Choosing moments to bound the energy of an acyclic C₁₂H₁₄ non-Kekulé diradical in the Hubbard model

The molecule is C₁₂H₁₄, with the SMILES [CH2]C(=C)C=CC=C(C=C)C([CH2])=C. Its 12 carbons, numbered in that order, have one π orbital each, and the 11 bonds are 1–2–3, 4–5–6–7–8–9, 10–11, 2–4, 7–10 and 10–12. The Hamiltonian is H = −t Σ hᵢⱼ + U Σ nᵢ↑nᵢ↓, where hᵢⱼ = Σσ (c†ᵢσ cⱼσ + h.c.) hops along a bond. Here t = 1 and U = 8, so energies are in units of t.

E₀ is the lowest energy of this finite lattice model with 12 π electrons. Which of nine families of constraints raise a lower bound on it most cheaply?

Bounds are rounded outwards (lower ones down, upper ones up). Unless stated otherwise, gaps and percentages come from the printed numbers.

The Hückel levels are ±2.139, ±1.858, ±1.281, ±1.097, ±0.358 and 0 (twice), so 12 free electrons leave an open shell, with two in the two orbitals at 0, at a total of −13.47. With the interaction, the best determinant found, which breaks spin symmetry with |n↑ − n↓| up to 0.97, gives E₀ ≤ −2.6991, and a Lanczos vector of spin 0 over 853,776 determinants gives E₀ ≤ −3.5394. Their difference, 0.8403, serves as the correlation energy.

A ground state makes the matrix ⟨A†B⟩ positive semidefinite for A, B in any list of operators, and has ⟨A†(Σnᵢ − 12)⟩ = 0, so the least ⟨H⟩ under these conditions is a lower bound. The first list has 1, cᵢσ, nᵢ, nᵢ↑nᵢ↓, cᵢ↑cᵢ↓, the spins Sᵢ and their adjoints. Averaging over spin rotations, particle–hole conjugation and the four permutations of the atoms that preserve H leaves 223 unknown moments, and the bound is −13.4665, which up to rounding is no better than dropping the interaction. No state has the optimal moments found. They make atom 2 empty, single and double with probabilities p₀ = 0.000, p₁ = 1.000 and p₂ = 0.000, for which Cauchy–Schwarz limits √(⟨h₁₂⟩² + ⟨h₂₃⟩² + ⟨h₂₄⟩²) to √(8p₁)(√p₀ + √p₂) = 0.00, yet they have √(1.279² + 1.279² + 0.838²) = 1.99.

At atom 2 the equations of motion are
  [c₂↑, H] = −c₁↑ − c₃↑ − c₄↑ + 8n₂↓c₂↑,
  [n₂↓c₂↑, H] = 8n₂↓c₂↑ − (n₂↓c₁↑ − S⁻₂c₁↓ + c†₁↓c₂↑c₂↓) − (n₂↓c₃↑ − S⁻₂c₃↓ + c†₃↓c₂↑c₂↓) − (n₂↓c₄↑ − S⁻₂c₄↓ + c†₄↓c₂↑c₂↓).
They suggest some of these nine candidates, each taken together with adjoints, spin-rotated images and i ↔ j:
- Hubbard operators: nᵢ↓cᵢ↑ on the 12 atoms
- hops: Σσ c†ᵢσ cⱼσ on the 11 bonds
- singlet pairs: cᵢ↑cⱼ↓ − cᵢ↓cⱼ↑ on the 11 bonds
- spin-dressed electrons: Sᶻᵢcⱼ↑ + S⁻ᵢcⱼ↓ on the 11 bonds
- pair-dressed holes: c†ⱼ↓cᵢ↑cᵢ↓ on the 11 bonds
- spin-dressed Hubbard operators: Sᶻᵢ(nⱼ↓ − ½)cⱼ↑ + S⁻ᵢ(nⱼ↑ − ½)cⱼ↓ on the 11 bonds
- distant spin dressings: Sᶻᵢcₖ↑ + S⁻ᵢcₖ↓ on the 13 pairs i, k two bonds apart
- three-site operators: the spin-½ parts of c†cc, one factor per atom, on the 13 connected triples
- stationarity conditions: ⟨[H, A†B]⟩ = 0, true of any eigenstate, for A and B of the form cᵢ↑ or nᵢ↓cᵢ↑

Each round tries every candidate left. The table gives the share of the remaining gap that it closes, and in brackets the moments that it adds. Of those that close at least 2% and a third of the round's largest share, the best per added moment is kept. A row ends when its family is kept, and too large means over 3500 moments. We stop after six rounds. Figures for sets whose bounds aren't printed use unrounded values.

candidate | round 1 | round 2 | round 3 | round 4 | round 5 | round 6
Hubbard operators | 88% (67) | 56% (67)
hops | 70% (150) | 8% (150) | 0% (150) | 0% (139) | 0.1% (119) | 5% (119)
singlet pairs | 73% (38)
spin-dressed electrons | 0% (148) | 55% (148) | 58% (213)
pair-dressed holes | 64% (130) | 14% (130) | 5% (204) | 2% (321) | 4% (431) | 4% (539)
spin-dressed Hubbard operators | 0% (168) | 33% (168) | 53% (213) | 24% (312) | 44% (442)
distant spin dressings | 0% (173) | 43% (173) | 23% (253) | 67% (399)
three-site operators | 0% (885) | 43% (858) | 17% (1076) | 64% (1474) | 14% (1858) | too large
stationarity conditions | 0% (90) | 0% (90) | 0.2% (63) | 0.3% (63) | 1% (63) | 1% (63)

round | added | moments | largest block | seconds for the kept set | E₀ ≥ | gap/correlation energy
1 | singlet pairs | 261 | 19 | 0.2 | −6.1832 | 315%
2 | Hubbard operators | 328 | 20 | 0.2 | −4.6925 | 137%
3 | spin-dressed electrons | 541 | 38 | 0.3 | −4.0240 | 58%
4 | distant spin dressings | 940 | 58 | 0.8 | −3.6994 | 19%
5 | spin-dressed Hubbard operators | 1382 | 76 | 2.2 | −3.6294 | 11%
6 | hops | 1501 | 76 | 3.4 | −3.6249 | 10%

The spin-dressed electrons work together with the singlet pairs: they raise the bound by under 0.001 in round 1, but by 1.464 in round 2. Once the singlet pairs are in, the gain from Hubbard operators falls from 8.774 to 1.4907. Leaving one family out of the final set multiplies its gap by 1.05 (singlet pairs), 3.5 (Hubbard operators), 2.2 (spin-dressed electrons), 3.2 (distant spin dressings), 1.87 (spin-dressed Hubbard operators) and 1.05 (hops).

Here are some uncertified moments of the optima found, beside the symmetry-averaged trial state's. Some spin correlations are left out.

moment | round 1 | round 2 | round 6 | trial state
⟨n₁↑n₁↓⟩ | 0.041 | 0.021 | 0.020 | 0.020
⟨n₂↑n₂↓⟩ | 0.072 | 0.059 | 0.050 | 0.049
⟨n₄↑n₄↓⟩ | 0.063 | 0.039 | 0.037 | 0.036
⟨n₅↑n₅↓⟩ | 0.062 | 0.042 | 0.039 | 0.038
⟨n₆↑n₆↓⟩ | 0.062 | 0.040 | 0.039 | 0.037
⟨h₁₂⟩ | 1.022 | 0.763 | 0.620 | 0.634
⟨h₂₄⟩ | 1.085 | 0.700 | 0.531 | 0.463
⟨h₄₅⟩ | 1.076 | 0.770 | 0.726 | 0.735
⟨h₅₆⟩ | 1.065 | 0.767 | 0.592 | 0.535
⟨h₆₇⟩ | 1.065 | 0.720 | 0.712 | 0.695
⟨S₁·S₂⟩ | – | – | −0.395 | −0.415
⟨S₂·S₄⟩ | – | – | −0.291 | −0.230
⟨S₄·S₅⟩ | – | – | −0.504 | −0.518
⟨S₅·S₆⟩ | – | – | −0.365 | −0.308

The mean occupations per one-electron orbital, each rounded on its own, are:

level | round 1 | round 2 | round 6 | trial state
−2.139 | 1.908 | 1.730 | 1.599 | 1.583
−1.858 | 1.915 | 1.681 | 1.553 | 1.537
−1.281 | 1.854 | 1.539 | 1.457 | 1.444
−1.097 | 1.778 | 1.481 | 1.426 | 1.417
−0.358 | 1.469 | 1.176 | 1.207 | 1.218
0.000 | 1.000 | 1.000 | 1.000 | 1.000
0.358 | 0.531 | 0.824 | 0.793 | 0.782
1.097 | 0.222 | 0.519 | 0.574 | 0.583
1.281 | 0.146 | 0.461 | 0.543 | 0.556
1.858 | 0.085 | 0.319 | 0.447 | 0.463
2.139 | 0.092 | 0.270 | 0.400 | 0.417

With the multipliers checked in interval arithmetic, the families kept give −3.6249 ≤ E₀ ≤ −3.5394. For other values of U, here is the bracket with the first list and Hubbard operators, and the share of it that one more family closes.

U | 1 | 2 | 4 | 16
E₀ ≤ | −10.968 | −8.950 | −6.161 | −1.846
E₀ ≥ | −11.291 | −9.634 | −7.286 | −2.621
hops | 0% | 0% | 0% | 0%
singlet pairs | 0% | 0% | 0% | 0%
spin-dressed electrons | 61% | 60% | 57% | 60%
pair-dressed holes | 11% | 10% | 8% | 2%
spin-dressed Hubbard operators | 14% | 20% | 29% | 63%
distant spin dressings | 66% | 53% | 36% | 11%
three-site operators | 12% | 14% | 14% | 5%
stationarity conditions | 0% | 0% | 0% | 0%